Barta's bound for the XXZ model on a polyhedron of 5 triangles and 7 pentagons

For 15 spins 1/2, H = Σ (−SᵢˣSⱼˣ − SᵢʸSⱼʸ + 0.5 SᵢᶻSⱼᶻ) over 25 bonds: the path 1–2–…–15, 1–5, 1–8, 2–10, 3–12, 4–15, 6–14, 7–9, 7–14, 9–11, 11–13, 13–15. Bound the lowest energy E with total Sᶻ = 1/2, and the step from E to the lowest energy with Sᶻ = 3/2.

Bounds are rounded outwards (lower ones down, upper ones up) unless marked “about”, and the stars' minima are rounded down. Errors and the step's range come from the printed bounds.

Every exchange element is −1/2, though the graph has odd loops, so E ≥ min Hψ/ψ for any ψ > 0 on the 6435 configurations with 7 spins down. If a counts antiparallel bonds, ψ = 1 has Hψ/ψ = 3.125 − 0.75a. As a is at most 19 and averages 25×2×7×8/(15×14) = 40/3, −11.125 ≤ E ≤ −6.875.

Take ψ = tᵃ with t = 1.22. Exchanging an antiparallel bond's spins adds −½t^(the change in a) to the diagonal energy. The worst configuration at each a:
a | configurations | down spins of the worst | Hψ/ψ
19 | 25 | {2,4,6,8,9,12,13} | −1.625 − ½(2 + 5t⁻¹ + 9t⁻² + t⁻³ + 2t⁻⁴) ≥ −8.425
18 | 130 | {1,2,4,6,7,11,13} | −1.375 − ½(5 + 6t⁻¹ + 6t⁻² + t⁻⁴) ≥ −8.576
17 | 390 | {2,4,5,7,9,11,13} | −1.125 − ½(2t + 6 + 6t⁻¹ + 2t⁻² + t⁻⁴) ≥ −8.702
16 | 675 | {1,4,6,7,9,11,12} | −0.875 − ½(2t² + 4t + 3 + 2t⁻¹ + 2t⁻² + 3t⁻⁴) ≥ −8.473
15 | 895 | {1,4,6,8,11,12,13} | −0.625 − ½(t³ + 4t² + 3t + 2t⁻¹ + 3t⁻² + 2t⁻⁴) ≥ −8.619
14 | 955 | {3,4,6,7,8,10,12} | −0.375 − ½(t³ + 4t² + 2t + 3 + 2t⁻¹ + t⁻² + t⁻³) ≥ −8.411
13 | 1040 | {3,4,6,7,8,11,12} | −0.125 − ½(t⁴ + t³ + 3t² + 2t + 4 + t⁻¹ + t⁻²) ≥ −8.339
12 | 940 | {4,5,6,9,10,11,13} | 0.125 − ½(2t⁴ + 2t³ + 2t² + 2t + 2 + 2t⁻¹) ≥ −8.435
11 | 655 | {1,5,6,8,11,12,13} | 0.375 − ½(3t⁴ + 2t³ + 2t² + 4t) ≥ −8.693
10 | 390 | {4,5,6,7,9,10,11} | 0.625 − ½(3t⁴ + 3t³ + 3t² + t) ≥ −8.265
9 | 190 | {3…9} | 0.875 − ½(3t⁴ + 2t³ + 4t²) ≥ −7.241
8 | 100 | {6…12} | 1.125 − ½(4t⁴ + 2t² + 2t) ≥ −6.015
7 | 45 | {1…6,10} | 1.375 − ½(3t⁴ + 4t³) ≥ −5.580
6 | 5 | {1,2,7…11} | 1.625 − ½(4t⁴ + 2t³) ≥ −4.622
So E ≥ −8.702. Raising t worsens the row a = 11, and lowering it a = 17. Numerically, those values of a hold 1.4% and 22% of the true state's weight.

For comparison, a star of d bonds with Sᶻ = m has its lowest level at −Δ/4 − ½√((d+1)²/4 + (Δ² − 1)m²) if |m| ≤ (d − 1)/2, where Δ = 0.5 is the zz coupling. Its polarized states, at Δd/4, lie higher. H is half the sum of the stars of 3 and 4 bonds around every site, with the minima −0.125 − 4/4 and −0.125 − ½√(2.5² − 0.75×0.5²), so E ≥ ½(−10×1.125 − 5×1.357) = −9.0175.

The eigenvector certifies −7.93068 ≤ E ≤ −7.93067. Barta's and Rayleigh's bounds, each optimized, with parameters counted after symmetry and errors relative to that upper end:
  tᵃ (1 parameter): −8.701 (9.7%) and −7.871 (0.75%)
  a factor per bond and site (6 parameters): −8.590 (8.3%) and −7.876 (0.69%)
  + pairs at distance 2 (12 parameters, 0.1 s): −8.323 (4.9%) and −7.9210 (0.12%)
  + all pairs (14 parameters, 0.1 s): −8.161 (2.9%) and −7.9257 (0.063%)
Rayleigh's best t is about 1.299, and at its unrounded value Barta's bound is about −10.4.

With 6 spins down, such functions give [−7.764, −7.5011]. So by them alone the step lies between −7.764 + 7.9257 = 0.1617 and −7.5011 + 8.161 = 0.6599. That sector's eigenvector certifies [−7.50830, −7.50829], and the two eigenvectors narrow the difference to [0.42237, 0.42239].